A moment bootstrap for the ionic t–V model on the square bilayer at n = 1/2

Spinless fermions move on an infinite two-dimensional lattice with sites A, B, C and D in each cell. Each cell's bonds, with the far end's cell offset in brackets, are of two types:
  α: A–C, B–D, C–A(1,0), D–B(1,0), C–A(0,1), D–B(0,1), C–A(1,1), D–B(1,1), with t = 1, V = 1
  β (between the layers): A–B, C–D, with t = 0.5, V = 0.5
Each site has five bonds.

  H = Σ_bonds [−t T_ij + V q_i q_j] + Σ_sites ε q_i,

with T_ij = c†_i c_j + h.c. and q_i = n_i − ½. Here ε = −0.5 on A and D; ε = 0.5 on B and C. There are n = 1/2 fermions per site, or 2 per cell, and e is the ground-state energy per site. Which families of operators raise the lower bound on e most?

Bounds on e are rounded outwards (lower ones down, upper ones up). Gaps and percentages come from the rounded bounds.

For any operators O_a, the matrix ⟨O_a† O_b⟩ is positive semidefinite. The expectation values (moments) of a ground state averaged over the symmetries of H, particle–hole included, obey this. So the least energy of all symmetric moments that do, and that have the given density, is a lower bound, which a sum of squares certifies. Sites are named by position, so B10 is site B of cell (1,0). The equations of motion
  [c(A11), H] = −[c(C00) + c(C01) + c(C10) + c(C11)] − 0.5 [c(A11) + c(B11)] + [q(C00) + q(C01) + q(C10) + q(C11)] c(A11) + 0.5 q(B11) c(A11),
  [c(B11), H] = −[c(D00) + c(D01) + c(D10) + c(D11)] − 0.5 c(A11) + 0.5 c(B11) + [q(D00) + q(D01) + q(D10) + q(D11)] c(B11) + 0.5 q(A11) c(B11)
suggest which O to try.

Positive density matrices on single bonds, kept throughout, give e ≥ −2.82635. At that optimum the amplitudes g = ⟨c†_i c_j⟩ around site A have Σg² = 5 × 0.497² ≈ 1.235, above Pauli's limit ⟨n⟩(1 − ⟨n⟩) = 0.555 × 0.445 ≈ 0.247. Operators are taken from windows: those of radius 0 to 3, counted in bonds, around the sites A00 C00 A01 hold 3, 13, 31 and 57 sites. Taking as O every c_i and c†_i in the largest window gives −1.48304. With windows of radius 0, 1, 2 and 3 this bound is −2.24539, −1.53220, −1.49703 and −1.48304.

Upper bounds come from trial states. Uncorrelated sites, filled at random so as to minimize just the on-site terms, have energy −0.8125. A Hartree–Fock state with about equal densities on equivalent sites gives e ≤ −1.18185. Separate strips holding 13/15 of the bonds, in matrix-product states of bond dimension 50, give e ≤ −1.12967. A gap is the distance from a lower bound to −1.18185, relative to the energy −0.8125 + 1.18185 = 0.36935 gained over the uncorrelated sites.

Each round now tries every remaining family and keeps the best. One-site operators fill the window of radius 3, and the others that of radius 2, which has 52 bonds. Here a pair i, j is a bond; l is two bonds from i. Adjoints are included. The 7-site ρ is the density matrix of the sites C00 D00 A01 B01 C01 D01 A11. A ground state also has ⟨[H, O]⟩ = 0, which is tried for number-conserving O of low degree whose equation needs no new moments. Each entry is the rise of the rounded lower bound, in percent of the distance 0.30119 from −1.48304 to the upper bound, and 0 stands for anything under 0.05.
family | new moments at first | round 1 | round 2 | round 3
{n_i, c†_i c_j} | 229 | 59.5 | 0.4 | 0.3
c_i c_j | 67 | 4.3 | 0 | 0
q_i c_j | 324 | 95.9 | kept | kept
c_i c_l | 232 | 0 | 0 | 0
7-site ρ | 457 | 41.4 | 0.6 | kept
⟨[H, O]⟩ = 0 | 0 | no equations | 0.1 | 0
Most of what {n_i, c†_i c_j} offered in round 1 is also supplied by q_i c_j. Most of what 7-site ρ offered in round 1 is also supplied by q_i c_j.

In the ladder each row adds to those above it. The last columns are some uncertified means at one optimum. Sums and limits use their unrounded values.
added | moments | largest matrix | seconds for this solve alone | lower bound | gap | q_i on A and D | q_i on B and C | T_ij on α | q_i q_j on α | T_ij on β | Σg² | Pauli's limit
bonds only | 5 | 2 | <0.1 | −2.82635 | 445% | 0.055 | −0.055 | 0.994 | −0.250 | 0.994 | 1.235 | 0.247
c_i | 45 | 57 | 0.1 | −1.48304 | 82% | 0.181 | −0.181 | 0.389 | −0.250 | 0.205 | 0.162 | 0.217
q_i c_j | 369 | 161 | 2 | −1.19408 | 3.3% | 0.356 | −0.356 | 0.305 | −0.167 | 0.138 | 0.098 | 0.124
7-site ρ | 797 | 161 | 4 | −1.19229 | 2.8% | 0.358 | −0.358 | 0.304 | −0.167 | 0.138 | 0.097 | 0.122
{n_i, c†_i c_j} | 1001 | 162 | 4 | −1.19153 | 2.6% | 0.361 | −0.361 | 0.303 | −0.167 | 0.138 | 0.096 | 0.120
all the others at once | 1429 | 162 | 10 | −1.19143 | 2.6% | 0.365 | −0.365 | 0.300 | −0.169 | 0.136 | 0.094 | 0.117

From the bound −1.19153 after round 3, leaving out c_i costs 0.10160; q_i c_j costs 0.06111; 7-site ρ costs 0.00126; {n_i, c†_i c_j} costs 0.00076.

The gap 0.00958 of the best bound splits among the terms of H by the difference of their uncertified means:
term | coefficient per site | mean in the bound | in the best trial state | part of the gap
q_i on A and D | −0.25 | 0.36488 | 0.38385 | −0.00474
q_i on B and C | 0.25 | −0.36488 | −0.38385 | −0.00474
T_ij on α bonds | −2 | 0.29963 | 0.29137 | 0.01652
q_i q_j on α bonds | 2 | −0.16916 | −0.16856 | 0.00120
T_ij on β bonds | −0.25 | 0.13552 | 0.12878 | 0.00169
q_i q_j on β bonds | 0.25 | −0.15016 | −0.15149 | −0.00033
These approximate parts add up to 0.00960.

Result: −1.19143 ≤ e ≤ −1.18185, a gap of 2.6%.